Certifying the spin gap of an 11-site piece of the triangular lattice in the Hubbard model

The sites, with one orbital each, lie on a triangular grid:

   1   2   3   4   5
 6       7       8
   9  10
        11

The 13 nearest-neighbour bonds are 1–2–3–4–5, 9–10–11, 1–6, 2–7, 3–7, 4–8, 5–8, 6–9 and 7–10. The Hamiltonian is H = −Σ tᵢⱼhᵢⱼ + U Σ nᵢ↑nᵢ↓, where hᵢⱼ = Σσ (c†ᵢσ cⱼσ + h.c.) hops along a bond. The hopping tᵢⱼ is −0.5 on 2–3, and −1 on the other bonds, with U = 4.

For 10 electrons in this finite lattice model, E(S) is the lowest energy with total spin S. Which spin lies lowest, and by how much?

Bounds are rounded outwards (lower ones down, upper ones up). Gaps and ratios come from the rounded numbers.

The one-electron levels are −2.153, −1.665, −1.225, −1 (twice), −0.246, 0.223, 1.253, 1.325, 2.046 and 2.443, so 10 free electrons close a shell below a gap of 0.754. The table has the first four of the six possible spins.

S | multiplets | free electrons | E(S) ≤ (Lanczos vector)
0 | 60,984 | −14.09 | −7.676
1 | 98,010 | −13.33 | −7.473
2 | 45,375 | −12.11 | −6.994
3 | 8,470 | −9.63 | −5.721

The trial states suggest Δ = E(1) − E(0) ≈ 0.203, but a positive lower bound on Δ needs a lower bound on E(1) above −7.676. We minimize ⟨H⟩ over moments for which ⟨A†B⟩ is a positive semidefinite matrix, and verify the dual solution in interval arithmetic. The sector enters as ⟨A†Z⟩ = 0 for Z = Σnᵢ − 10 and the total Sᶻ − S and S⁺, which annihilate a multiplet's top state. Moments are averaged over the symmetry (5↔8). Rung 0 draws A and B from 1, cᵢσ, nᵢ, nᵢ↑nᵢ↓, cᵢ↑cᵢ↓ and the spins Sᵢ, and each later rung adds a family, all together with adjoints, spin-rotated images and i ↔ j.

rung | added | moments | seconds | E(0) ≥ | E(1) ≥ | Δ ≥ | Δ ≤
0 | – | 341 and 625 | 0.3 | −13.871 | −13.323 | −5.647 | 6.398
1 | nᵢ↓cᵢ↑ on the 11 sites | 478 and 899 | 0.6 | −9.148 | −8.923 | −1.247 | 1.675
2 | Sᶻᵢcⱼ↑ + S⁻ᵢcⱼ↓ on the 13 bonds | 1073 and 2141 | 4.7 | −8.264 | −8.111 | −0.435 | 0.791
3 | c†ⱼ↓cᵢ↑cᵢ↓ on the 13 bonds | 2020 and 4086 | 24 | −8.199 | −8.032 | −0.356 | 0.726

No rung proves Δ > 0: the last leaves 0.559 between the bounds on E(1), which is 2.8 times the expected gap. The differences of each rung's two lower bounds, 0.225, 0.153 and 0.167 from rung 1 on, are only estimates. At rung 2, a rotation-invariant mixture with only ⟨S²⟩ ≥ 2 has 1073 moments and gives E(1) ≥ −8.265, a loss of 0.154. Keeping Sᶻ = 1 but dropping the condition on S⁺ gives −8.112, a loss of 0.001.

Some uncertified moments at rung 3, beside the symmetry-averaged trial states', are:

moment | S = 0, optimum | S = 0, trial | S = 1, optimum | S = 1, trial
⟨Sᶻ₁⟩ | 0.000 | 0.000 | 0.024 | 0.008
⟨Sᶻ₂⟩ | 0.000 | 0.000 | 0.061 | −0.005
⟨Sᶻ₃⟩ | 0.000 | 0.000 | 0.055 | 0.086
⟨Sᶻ₄⟩ | 0.000 | 0.000 | 0.022 | −0.028
⟨Sᶻ₅⟩ | 0.000 | 0.000 | 0.222 | 0.340
⟨Sᶻ₆⟩ | 0.000 | 0.000 | 0.035 | −0.030
⟨Sᶻ₇⟩ | 0.000 | 0.000 | 0.076 | 0.076
⟨Sᶻ₉⟩ | 0.000 | 0.000 | 0.072 | 0.044
⟨h₁₂⟩ | −1.112 | −1.104 | −1.093 | −1.208
⟨h₁₆⟩ | −0.989 | −0.927 | −0.998 | −0.855
⟨h₂₃⟩ | −0.194 | −0.221 | −0.231 | −0.202
⟨h₂₇⟩ | −0.936 | −1.053 | −0.862 | −0.879
⟨h₃₄⟩ | −1.190 | −1.306 | −1.106 | −1.041
⟨h₃₇⟩ | −0.828 | −0.696 | −0.862 | −0.911
⟨h₄₅⟩ | −0.628 | −0.415 | −0.764 | −0.872
⟨h₅₈⟩ | −0.966 | −1.351 | −0.617 | −0.319
electrons per orbital at −1.225 | 1.674 | 1.656 | 1.671 | 1.742
electrons per orbital at −1.000 | 1.519 | 1.716 | 1.371 | 1.359
electrons per orbital at −0.246 | 0.715 | 0.435 | 0.886 | 0.941
electrons per orbital at 0.223 | 0.357 | 0.254 | 0.454 | 0.302

For other values of U the first rungs give these lower bounds on Δ.

U | E(0) ≤ | E(1) ≤ | difference | rung 1 | rung 2
−8 | −43.816 | −38.786 | 5.030 | 2.978 | 3.439
−2 | −19.644 | −18.451 | 1.193 | 0.550 | 0.711
1 | −11.898 | −11.380 | 0.518 | 0.272 | 0.422
2 | −10.120 | −9.766 | 0.354 | −0.353 | 0.071
8 | −5.384 | −5.290 | 0.094 | −1.915 | −0.799
16 | −3.909 | −3.895 | 0.014 | −2.152 | −0.900